Ground-state bootstrap of an anharmonic well in a magnetic field

A spinless particle of unit mass and charge moves in ℝ², with ħ = 1, in a uniform field B = 2 across the plane. H = ½(p − A)² + V, with A = ½B(−y, x) and
  V = −0.5(x² + y²) + 0.5(x² + y²)² − x²y² − 0.5(x³ − 3xy²) + 0.25x².
Bound the ground energy E₀ on both sides.

Bounds, including those on V and trial energies, are rounded outwards (lower ones down, upper ones up). Widths, growth factors and percentages come from the printed numbers, and keep two significant digits.

Expanded,
  H = 0.5p_x² + 0.5p_y² − xp_y + yp_x + 0.5x⁴ + 0.5y⁴ − 0.5x³ + 1.5xy² + 0.25x².
Means are averaged over the symmetry y → −y with complex conjugation. The equations of motion are
  i[H, x] = p_x + y
  i[H, y] = p_y − x
  i[H, p_x] = p_y − 2x³ + 1.5x² − 1.5y² − 0.5x
  i[H, p_y] = −p_x − 2y³ − 3xy
and stationarity gives
  O = y: ⟨p_y⟩ − ⟨x⟩ = 0
  O = p_x: ⟨p_y⟩ − 2⟨x³⟩ + 1.5⟨x²⟩ − 1.5⟨y²⟩ − 0.5⟨x⟩ = 0
  O = xy: ⟨xp_y⟩ + ⟨yp_x⟩ − ⟨x²⟩ + ⟨y²⟩ = 0
  O = xp_x: ⟨p_x²⟩ + ⟨xp_y⟩ + ⟨yp_x⟩ − 2⟨x⁴⟩ + 1.5⟨x³⟩ − 1.5⟨xy²⟩ − 0.5⟨x²⟩ = 0
  O = yp_y: ⟨p_y²⟩ − ⟨xp_y⟩ − ⟨yp_x⟩ − 2⟨y⁴⟩ − 3⟨xy²⟩ = 0
No operator lowers the ground energy, so ⟨O†[H, O]⟩ ≥ 0:
  O = x − iy: −⟨xp_y⟩ + ⟨yp_x⟩ + ⟨x²⟩ + ⟨y²⟩ + 1 ≥ 0
  O = p_x + ip_y: −⟨p_x²⟩ − ⟨p_y²⟩ + 2⟨x³p_y⟩ − 2⟨y³p_x⟩ − 1.5⟨x²p_y⟩ − 3⟨xyp_x⟩ + 1.5⟨y²p_y⟩ + 0.5⟨xp_y⟩ + 3⟨x²⟩ + 3⟨y²⟩ + 0.25 ≥ 0
  O = p_x − ip_y: ⟨p_x²⟩ + ⟨p_y²⟩ − 2⟨x³p_y⟩ + 2⟨y³p_x⟩ + 1.5⟨x²p_y⟩ + 3⟨xyp_x⟩ − 1.5⟨y²p_y⟩ − 0.5⟨xp_y⟩ + 3⟨x²⟩ + 3⟨y²⟩ + 0.25 ≥ 0
  O = p_x − ix: −⟨p_x²⟩ + ⟨xp_y⟩ − ⟨yp_x⟩ − 2⟨x⁴⟩ + 1.5⟨x³⟩ − 1.5⟨xy²⟩ + 2.5⟨x²⟩ − 1.5⟨x⟩ + 0.75 ≥ 0
  O = p_y − iy: −⟨p_y²⟩ + ⟨xp_y⟩ − ⟨yp_x⟩ − 2⟨y⁴⟩ − 3⟨xy²⟩ + 3⟨y²⟩ + 1.5⟨x⟩ + 0.5 ≥ 0
Products of x and p are Weyl-ordered.

The lowest Landau level and V ≥ −1.251, which a sum of squares proves, give E₀ ≥ −0.251. With mixed moments, H equals 0.05 + v†Gv, where the positive pivots of G's Gaussian elimination show that it is a sum of squares:
  v = (p_y, ip_x, y², x², iy, x, 1), G = [0.5, −0.341, 0, 0, −0.542, −0.5, 0; −0.341, 0.5, 0.343, −0.117, 0.5, 0.916, −0.049; 0, 0.343, 0.5, 0, 0.168, 0.75, −0.329; 0, −0.117, 0, 0.5, −0.057, −0.25, −0.752; −0.542, 0.5, 0.168, −0.057, 0.658, 0.823, −0.024; −0.5, 0.916, 0.75, −0.25, 0.823, 1.754, −0.117; 0, −0.049, −0.329, −0.752, −0.024, −0.117, 1.408], pivots ≈ 0.50, 0.27, 0.060, 0.074, 0.0069, 0.0032, 0.060
So E₀ ≥ 0.05.

By themselves, squares O†O with O above weight 2 add nothing, since their leading terms can't cancel. They count in the rows that impose both ⟨O†O⟩ ≥ 0 and ⟨O†[H, O]⟩ ≥ 0. The weights are 1 for x and y and 2 for each momentum. The table has the least and greatest ⟨H⟩ that the constraints allow, for all O up to a weight, from exactly checked semidefinite duals. The width between them is relative to E₀ − min V ≈ 2.27.

constraints | free moments | lower | upper | width | seconds
squares only | 16 | 0.43 | none | — | 0.02
both, weight 2 | 13 | 0.43 | 1.52 | 0.48 | 0.04
both, weight 3 | 27 | 0.995 | 1.18 | 0.081 | 0.1
both, weight 4 | 43 | 1.02280 | 1.050 | 0.012 | 0.4
both, weight 5 | 70 | 1.0232411 | 1.02341 | 7.4×10⁻⁵ | 2
both, weight 6 | 99 | 1.02324464 | 1.02324517 | 2.3×10⁻⁷ | 13

A trial state with 46 oscillator states a mode gives E₀ ≤ 1.02324468. With constraints left out at weight 4, each bound's distance from the opposite end of the best interval, [1.02324464, 1.02324468], grows by the factor in brackets:

restriction | lower | upper
momenta appear in no product | 0.91 (×250) | 1.41 (×14)
no product of two momenta | 1.0177 (×12) | 1.094 (×2.6)
no O above weight 2 mixes variables | 1.007 (×37) | 1.14 (×4.4)
⟨O†[H, O]⟩ ≥ 0 only to weight 3, stationarity kept | 0.996 (×61) | 1.17 (×5.5)
⟨O†O⟩ only to weight 3 | 1.009 (×32) | 1.121 (×3.7)

With ⟨H⟩ at most the trial state's energy, the constraints bound other means, beside uncertified values.

mean of | certified at weight 4 | an optimum with squares only
L = xp_y − yp_x | [0.349, 0.376] | 1.80
x² + y² | [1.039, 1.063] | 2.44
x | [−0.279, −0.262] | −0.63
x² − y² | [−0.228, −0.212] | −0.69
(x² + y²)² | [2.159, 2.229] | 6.40

The trial states (x + iy)ᵐ exp(−(x² + y²)/4v) have energies
  m = 0: 0.25/v + 0.25v + 3v² ≤ 1.167 at v = 0.33
  m = 1: 0.5/v − 1 + 0.5v + 9v² ≤ 1.627 at v = 0.29
At B = 0, weight 4 and a trial state put the ground energy in [0.63752, 0.63805], so the diamagnetic shift is in [0.385194, 0.385725]. Keeping the zero-field state adds B²⟨x² + y²⟩/8 ≈ 0.568, which is 47% above the shift's upper bound. In other fields, at weight 4:

B | E₀ | ⟨xp_y − yp_x⟩
1 | [0.742, 0.763] | [0.134, 0.177]
3 | [1.404, 1.440] | [0.72, 1.24]
4 | [1.814, 1.868] | [1.2, 2.5]